He⁺ in a three-quarter ball: Temple and Lehmann bounds

In atomic units, H = −½∇² − 2/r acts in the 3D continuum region r < 1, 0 < φ < 3π/2, with ψ = 0 at r = 1 and ψ = 0 on the flat part of the boundary. The wave function is regular at r = 0. Enclose E, the lowest level with the angular factor (sin θ)^(2/3) sin(2φ/3). Levels are counted within that sector.

Bounds, including intermediate ones, are rounded outwards (lower ones down, upper ones up). Gaps and percentages come from the printed numbers.

If E < ρ ≤ E₂, the second level, then (H − E)(H − ρ) ≥ 0. That gives Temple's E ≥ ⟨H⟩ − variance/(ρ − ⟨H⟩) whenever ⟨H⟩ < ρ. Removing the wall at r = 1 lowers every level, to the Coulomb level n = 2/3 + 2 = 8/3, so E₂ ≥ −2²/(2·(8/3)²) ≥ −0.2813. A share 0.17 of the kinetic energy holds −2/r above its level n = 5/3, −0.72/0.17. The other 0.83 sees the empty cavity, whose second level exceeds 26.31, so E₂ ≥ 0.83·26.31 − 0.72/0.17 ≥ 17.60. The tangent 2/r ≤ (115/288)/r² + 288/115 turns the empty cavity's Bessel order 7/6 into 3/4. That function's second positive zero exceeds 6.652, so E₂ ≥ 6.652²/2 − 288/115 ≥ 19.62. Rounding down, take ρ = 19.

The angular factor is an eigenfunction of the angular Laplacian with eigenvalue −10/9. Put r = x and write the radial function as r^(2/3) f(x). On 0 < x < 1,
  Hf = [−3x f″ − 10f′ − 12f]/(6x).
The measure is x^(10/3) dx, and f needs f(1) = 0. The first three basis functions are
  f₁ = 1 − x,  Hf₁ = −(1/3)/x + 2
  f₂ = x − x²,  Hf₂ = −(5/3)/x + 7/3 + 2x
  f₃ = x² − x³,  Hf₃ = −13/3 + 6x + 2x²
i, j | ⟨fᵢ, fⱼ⟩ | ⟨fᵢ, Hfⱼ⟩ | ⟨Hfᵢ, Hfⱼ⟩
1, 1 | 27/1976 | 33/520 | 779/1365
1, 2 | 27/3344 | 177/3952 | 3701/5460
2, 2 | 27/5225 | 435/10868 | 19849/20748
1, 3 | 27/5225 | 111/3344 | 21589/29640
2, 3 | 27/7700 | 2811/83600 | 70273/65208
3, 3 | 27/10850 | 1119/36575 | 80471/62700

Alone, f₁ has ⟨H⟩ = 209/45 ≈ 4.64 and variance 20.20. Subtracting 20.20/14.36 ≈ 1.41 gives E ≥ 3.23.
The 2×2 secular equation 15795ε² − 442134ε + 1557875 = 0 has roots 4.1341 and 23.858 (rounded up), so E ≤ 4.1341. Lehmann's vector, which maximizes the Temple bound, is near
  f = 8f₁ − 5f₂ = 8 − 13x + 5x²,
  Hf = (17/3)/x + 13/3 − 10x,
with ⟨H⟩ = 2977/720 ≈ 4.1347 and variance 0.2744. Subtracting 0.2744/14.87 ≈ 0.0185 gives E ≥ 4.1162.
The 3×3 secular equation ε³ − 84.1453ε² + 1597.09ε − 5231.06 ≈ 0 has roots 4.1299, 21.733 and 58.283 (rounded up), so E ≤ 4.1299. Lehmann's vector is near
  f = 9f₁ − 3f₂ − 2f₃ = 9 − 12x + x² + 2x³,
  Hf = 2/x + 59/3 − 18x − 4x²,
with ⟨H⟩ ≈ 4.1369 and variance 0.1632. Subtracting 0.1632/14.86 ≈ 0.0110 gives E ≥ 4.1259.

More polynomials close the gap, which is given relative to Δ = E₂ − E ≈ 17.1:
functions | Ritz upper | Temple with Ritz's vector | Lehmann lower | gap/Δ | seconds
1 | 4.7 | 3.2 | 3.2 | 0.088 | 0.001
2 | 4.135 | 4.114 | 4.116 | 0.0011 | 0.002
3 | 4.1299 | 4.1196 | 4.1260 | 2.3e-4 | 0.002
4 | 4.1290167 | 4.1290110 | 4.1290125 | 2.5e-7 | 0.004
6 | 4.12901630184 | 4.12901629920 | 4.12901630084 | 5.8e-11 | 0.006

The lower bound that each floor gives, with three functions (the last is min Hψ/ψ for a polynomial with one node):
floor | ρ | Lehmann
free atom | −0.2813 | no bound
shared kinetic energy | 17.6 | 4.12498
inverse-square tangent | 19.62 | 4.12657
local energy | 21.1 | 4.12807
At ρ = 19, raising the lower bound from 4.1260 to 4.12901630084 closes 77% of the 3-function gap.

The sector's lowest level of H + gr² is concave in g, with slope ⟨r²⟩. Local-energy bounds put it above 4.160725 at g = 0.1, above 4.097268 at g = −0.1 and below 4.129017 at g = 0. The two chords give 0.31708 ≤ ⟨r²⟩ ≤ 0.31749.